Moment hierarchy for the spin-1/2 Heisenberg model on the columnar dimer square lattice, J = (1, 0.2, 0.5)

Spins 1/2 sit on the infinite columnar dimer square lattice. Its 2D cell has two sites (A1, A2), and A2(−1,0) is A2 shifted by (−1,0) cells. Each cell's four bonds form three symmetry classes:
class 1, J₁ = 1: A1–A2 (making dimers)
class 2, J₂ = 0.2: A1–A2(−1,0) (making dimers)
class 3, J₃ = 0.5: A1–A1(0,1), A2–A2(0,1) (making chains)
H = Σ J Sᵢ·Sⱼ counts each bond once, with ħ = 1. Bound the ground-state energy per site, e.

Bounds and proved ranges are rounded outwards (lower ends down, upper ends up), and a tiny safety margin can shift even round values. Gaps and percentages come from the printed numbers.

Let c₁, c₂, c₃ be the means of ⟨S·S⟩ over each class. Then e = 0.5 c₁ + 0.1 c₂ + 0.5 c₃. Squares give a first bound. Their four-spin terms cancel by S×S = iS, and an unbonded pair is given its extreme S·S.
Let S be A1's spin, and L₁ the spin of A2, L₂ the spin of A2(−1,0) and L₃ the sum over A1(0,1), A1(0,−1). For U = −1.76 S − 0.5 L₁ − 0.07 L₂ − 0.2 L₃ + iS×(L₁ + 0.15 L₂ + 0.4 L₃) and V = 0.88 + S·(L₁ + 0.15 L₂ + 0.4 L₃),
  0 ≤ U†·U + V² = 3.0976 + 5.04 S·L₁ + 0.9949 S·L₂ + 2.496 S·L₃ + L₁² + 0.295 L₁·L₂ + 0.8 L₁·L₃ + 0.021775 L₂² + 0.118 L₂·L₃ + 0.16 L₃².
On average S·L₁ = c₁, S·L₂ = c₂, S·L₃ = 2c₃, L₁² = 0.75, L₁·L₂ ≤ 0.25, L₁·L₃ ≤ 0.5, L₂² = 0.75, L₂·L₃ ≤ 0.5 and L₃² ≤ 2, so 5.04 c₁ + 0.9949 c₂ + 4.992 c₃ ≥ −754669/160000.
Multiplying by 0.09921 gives e ≥ −0.46795 + R, with the remainder R = −0.00002 c₁ + 0.0013 c₂ + 0.00475 c₃ (rounded away from zero). Since c₁ ≤ 1/4, c₂ ≥ −3/4 and c₃ ≥ −3/4, R ≥ −0.00455. So e ≥ −0.4725.

Any state bounds e from above. These repeat a unit along the given cell vectors, perhaps with commuting or disjoint gates on top, so that interval arithmetic can evaluate them on the infinite lattice.
optimized unit | repeated by | e ≤
four unentangled spins | (1,0) (0,2) | −0.275 + 10⁻⁶
four spins with 8 commuting gates exp(−iθSᶻSᶻ), one a bond, in local axes | (1,0) (0,2) | −0.3927
one 14-site cluster | (2,−3) (1,2) | −0.4222
one 14-site cluster joined by one 4-site gate | (2,−3) (1,2) | −0.4288

The matrix ⟨P†Q⟩ over any list of operators is positive semidefinite in every state. A ground state averaged over symmetries keeps its energy, so entries can be equated under translations and 4 point operations, and many vanish or coincide by spin symmetries and time reversal. Optimizing over the remaining entries, or moments, is a semidefinite program, whose dual certificate is verified in interval arithmetic. The list is centred on A1, with 1 included, and reach is the sum of an operator's sites' distances from the centre, in bonds. For example, with A1, A2, A2(−1,0) as sites 0 to 2, the matrix's real part, summed over components, includes
P \ Q | S₀ | S₁ | S₂ | iS₀×S₁ | iS₀×S₂
S₀ | 3/4 | c₁ | c₂ | −c₁ | −c₂
S₁ | c₁ | 3/4 | ⟨S₁·S₂⟩ | c₁ | 0
S₂ | c₂ | ⟨S₁·S₂⟩ | 3/4 | 0 | c₂
iS₀×S₁ | −c₁ | c₁ | 0 | 3/8 − (1/2)c₁ | (1/2)⟨S₁·S₂⟩
iS₀×S₂ | −c₂ | 0 | c₂ | (1/2)⟨S₁·S₂⟩ | 3/8 − (1/2)c₂

rung | operators added (how many) | moments | e ≥ | relative gap to −0.4288 | uncertified c₁, c₂, c₃ | seconds
1 | Sᵢ to reach 1 (5) | 7 | −0.8251 | 92% | −0.75, −0.75, −0.75 | <0.1
2 | Sᵢ to reach 5 (61) | 95 | −0.8251 | 92% | −0.75, −0.75, −0.75 | <0.1
3 | Sᵢ·Sⱼ on bonds to reach 7 (64) | 248 | −0.5559 | 30% | −0.54, −0.40, −0.49 | 0.1
4 | Sᵢ×Sⱼ on bonds to reach 5 (36) | 406 | −0.4382 | 2.2% | −0.60, −0.10, −0.26 | 0.3
5 | rank-2 SᵢSⱼ on bonds to reach 5 (36) | 406 | −0.4382 | 2.2% | −0.60, −0.10, −0.26 | 0.3
6 | products of spins two steps apart to reach 2 (42) | 798 | −0.4365 | 1.8% | −0.61, −0.09, −0.25 | 0.5
7 | three-spin products to reach 3 (72) | 1332 | −0.4350 | 1.4% | −0.61, −0.09, −0.24 | 1
8 | Sᵢ to reach 8 (145); Sᵢ·Sⱼ on bonds to reach 11 (144); Sᵢ×Sⱼ on bonds to reach 11 (144); rank-2 SᵢSⱼ on bonds to reach 11 (144); products of spins two steps apart to reach 6 (282); three-spin products to reach 5 (136) | 6837 | −0.4335 | 1.1% | −0.62, −0.07, −0.23 | 120
Rank 2 is the symmetric traceless part of the tensor product, and pairs two steps apart get all three products. Three-spin products live on connected triples, as Sᵢ(Sⱼ·Sₖ) and Sᵢ·(Sⱼ×Sₖ). The levels of a two-arm star require c₁ + c₃ ≥ −1, but rungs 1, 2 and 3 have −1.50, −1.50 and −1.03. Rung 4 has −0.86.

Starting from rung 7's −0.4350, each group of operators is either dropped or extended by one shell, and the extensions' gains were used to choose rung 8:
operators | e ≥ if dropped | next reach (how many) | moments | e ≥ if extended
Sᵢ | −0.4375 | 6 (85) | 1619 | −0.4348
Sᵢ·Sⱼ on bonds | −0.4350 | 9 (100) | 1513 | −0.4349
Sᵢ×Sⱼ on bonds | −0.4381 | 7 (64) | 1620 | −0.4345
rank-2 SᵢSⱼ on bonds | −0.4350 | 7 (64) | 1620 | −0.4350
products of spins two steps apart | −0.4353 | 4 (138) | 1942 | −0.4345
three-spin products | −0.4365 | 4 (88) | 1560 | −0.4348
Dropping Sᵢ×Sⱼ on bonds costs most, 0.0031 or 50% of that rung's gap. Adding Sᵢ·Sⱼ on bonds gained 0.2692 at first, but none of that is lost by dropping them now.

Rung 8 raises the −0.4725 worked out above to −0.4335, with a separate certificate that isn't printed. So −0.4335 ≤ e ≤ −0.4288, which is 0.1538 to 0.1585 below the unentangled state's −0.275. Quantum Monte Carlo on 960 sites at temperature 1/40 gives an uncertified −0.4322 ± 0.0001, 28% of the way from the lower bound to the upper. Minimizing and maximizing a mean under rung 7 and e ≤ −0.4288 bounds it too.
symmetry-averaged mean | rung 8, uncertified | best trial state | proved range
c₁ | −0.619 | −0.642 | −0.685 to −0.518
c₂ | −0.074 | 0.000 | −0.199 to 0.016
c₃ | −0.234 | −0.215 | −0.313 to −0.163
S·S on A1–A2(0,1) (2 steps) | 0.175 | not run | 0.133 to 0.215
S·S on A1–A2(−1,1) (2 steps) | 0.053 | not run | −0.031 to 0.146
S·S on A1–A1(1,1) (3 steps) | −0.049 | not run | −0.152 to 0.035
S·S on A1–A2(0,2) (3 steps) | −0.085 | not run | not run
S·S on A1–A1(1,2) (4 steps) | 0.040 | not run | not run

At other values of J₃, rung 7 and a state with commuting gates, its repeating unit and angles chosen afresh for each row, give these bounds, beside the rung's uncertified means:
J₃ | e ≥ | e ≤ | relative gap | c₁ | c₂ | c₃ | S·S on A1–A2(0,1)
−0.1 | −0.3789 | −0.3749 | 1.1% | −0.74 | −0.04 | 0.04 | −0.04
0.1 | −0.3790 | −0.3749 | 1.1% | −0.74 | −0.04 | −0.04 | 0.04
0.3 | −0.3968 | −0.3749 | 5.8% | −0.70 | −0.05 | −0.14 | 0.12
0.7 | −0.4914 | −0.4412 | 11% | −0.52 | −0.12 | −0.32 | 0.21
0.9 | −0.5593 | −0.5033 | 11% | −0.45 | −0.13 | −0.36 | 0.22
1.3 | −0.7133 | −0.6449 | 11% | −0.35 | −0.13 | −0.40 | 0.21